Three to six bosons with an exponential well: energy bounds

N bosons move in the three-dimensional continuum at zero total momentum, with H = Σpᵢ²/2m + Σv(rᵢⱼ) and
v(r) = −3 exp(−r).
Units are ħ = m = 1. Bound the ground-state energy E for N = 3 to 6, and decide which clusters are stable.

Bounds and ranges are rounded outwards (lower ends down, upper ends up), with pair levels rounded down, and ⟨h⟩ and its terms up. Percentages come from the printed numbers, and those after ≤ are rounded up.

Pair bounds. E is at least the number of pairs times the lowest level of h = −a∇² + v. Dropping each pair's overall motion gives a = 1/(N − 1); the Hall–Post identity Σ(pᵢ − pⱼ)² = NΣpᵢ² − (Σpᵢ)² drops nothing and gives a = 2/N. From above, exp(−Σrᵢⱼ²/2Ns) gives each pair ⟨h⟩ = 3a/4s + ⟨v⟩. Percentages are gaps to the best upper bound, relative to its size.

N = 3. With a = 0.5, E ≥ 3 × (−0.4115) = −1.2345 (50%); with a ≈ 0.6667, E ≥ 3 × (−0.2854) = −0.8562 (3.9%, 0.02 s). At s = 1.15, E ≤ 3 × (0.4348 − 0.6832) = −0.7452; a function of Σrᵢⱼ² reaches −0.8073.

N = 4. With a ≈ 0.3333, E ≥ 6 × (−0.6034) = −3.6204 (52%); with a = 0.5, E ≥ 6 × (−0.4115) = −2.4690 (3.4%, 0.01 s). At s = 0.792, E ≤ 6 × (0.4735 − 0.8532) = −2.2782; a function of Σrᵢⱼ² reaches −2.3530.

N = 5. With a = 0.25, E ≥ 10 × (−0.745) = −7.450 (49%); with a = 0.4, E ≥ 10 × (−0.516) = −5.160 (2.9%, 0.02 s). At s = 0.611, E ≤ 10 × (0.4910 − 0.9786) = −4.8760; a function of Σrᵢⱼ² reaches −4.9609.

N = 6. With a = 0.2, E ≥ 15 × (−0.854) = −12.810 (45%); with a ≈ 0.3333, E ≥ 15 × (−0.604) = −9.060 (2.5%, <0.01 s). At s = 0.501, E ≤ 15 × (0.4991 − 1.0770) = −8.6685; a function of Σrᵢⱼ² reaches −8.7640.

Upper bounds from sums of K Gaussians exp(−Σcᵢⱼrᵢⱼ²), symmetrized as needed:
system | K | E ≤ | gap to the best lower bound | time
N = 3 | 1 | −0.7454 | 13% | 0.02 s
N = 3 | 4 | −0.8237 | 3.9% | 0.1 s
N = 3 | 12 | −0.8240 | 3.9% | 0.6 s
N = 3 | 32 | −0.8240 | 3.9% | 2.7 s
N = 4 | 1 | −2.278 | 8.0% | 0.02 s
N = 4 | 4 | −2.387 | 3.4% | 0.4 s
N = 4 | 10 | −2.387 | 3.4% | 1.7 s
N = 4 | 24 | −2.387 | 3.4% | 9.9 s
N = 5 | 1 | −4.876 | 5.7% | 0.04 s
N = 5 | 2 | −5.013 | 2.9% | 0.7 s
N = 5 | 6 | −5.014 | 2.9% | 6.0 s
N = 5 | 14 | −5.015 | 2.9% | 32 s
N = 6 | 1 | −8.670 | 4.4% | 0.2 s
N = 6 | 2 | −8.837 | 2.5% | 8.7 s
N = 6 | 4 | −8.839 | 2.5% | 23 s
N = 6 | 7 | −8.839 | 2.5% | 91 s
Temple's inequality is not used, as it needs ⟨H²⟩, which for this potential and these states was not available in closed form.

Uncertified moments, in h's lowest level / in the last trial state:
N | ⟨T⟩ | rms r | R: probability of r < R
3 | 1.251 / 1.268 | 2.059 / 1.986 | 0.73: 0.100 / 0.092; 1.6: 0.488 / 0.484; 3.7: 0.952 / 0.966
4 | 2.740 / 2.785 | 1.666 / 1.604 | 0.61: 0.098 / 0.088; 1.3: 0.475 / 0.467; 2.9: 0.948 / 0.966
5 | 4.759 / 4.840 | 1.443 / 1.392 | 0.54: 0.098 / 0.087; 1.2: 0.513 / 0.507; 2.5: 0.949 / 0.967
6 | 7.283 / 7.403 | 1.296 / 1.253 | 0.49: 0.098 / 0.086; 1.1: 0.524 / 0.517; 2.2: 0.945 / 0.964
Dividing ⟨h⟩'s excess by h's even-parity gap bounds the chance that a pair is outside that level: (−0.27466 + 0.2854)/0.2854 ≤ 3.8% for N = 3, (−0.39783 + 0.4115)/0.4115 ≤ 3.4% for N = 4, (−0.5015 + 0.516)/0.516 ≤ 2.9% for N = 5 and (−0.5892 + 0.604)/0.595 ≤ 2.5% for N = 6.

Results. Two particles have energy in [−0.13341, −0.13340]. For N = 3, −0.8562 ≤ E ≤ −0.8240: it is 0.690 to 0.723 below its lowest break-up threshold. For N = 4, −2.4690 ≤ E ≤ −2.387: it is 1.53 to 1.65 below its lowest break-up threshold. For N = 5, −5.160 ≤ E ≤ −5.015: it is 2.54 to 2.78 below its lowest break-up threshold. For N = 6, −9.060 ≤ E ≤ −8.839: it is 3.67 to 4.05 below its lowest break-up threshold.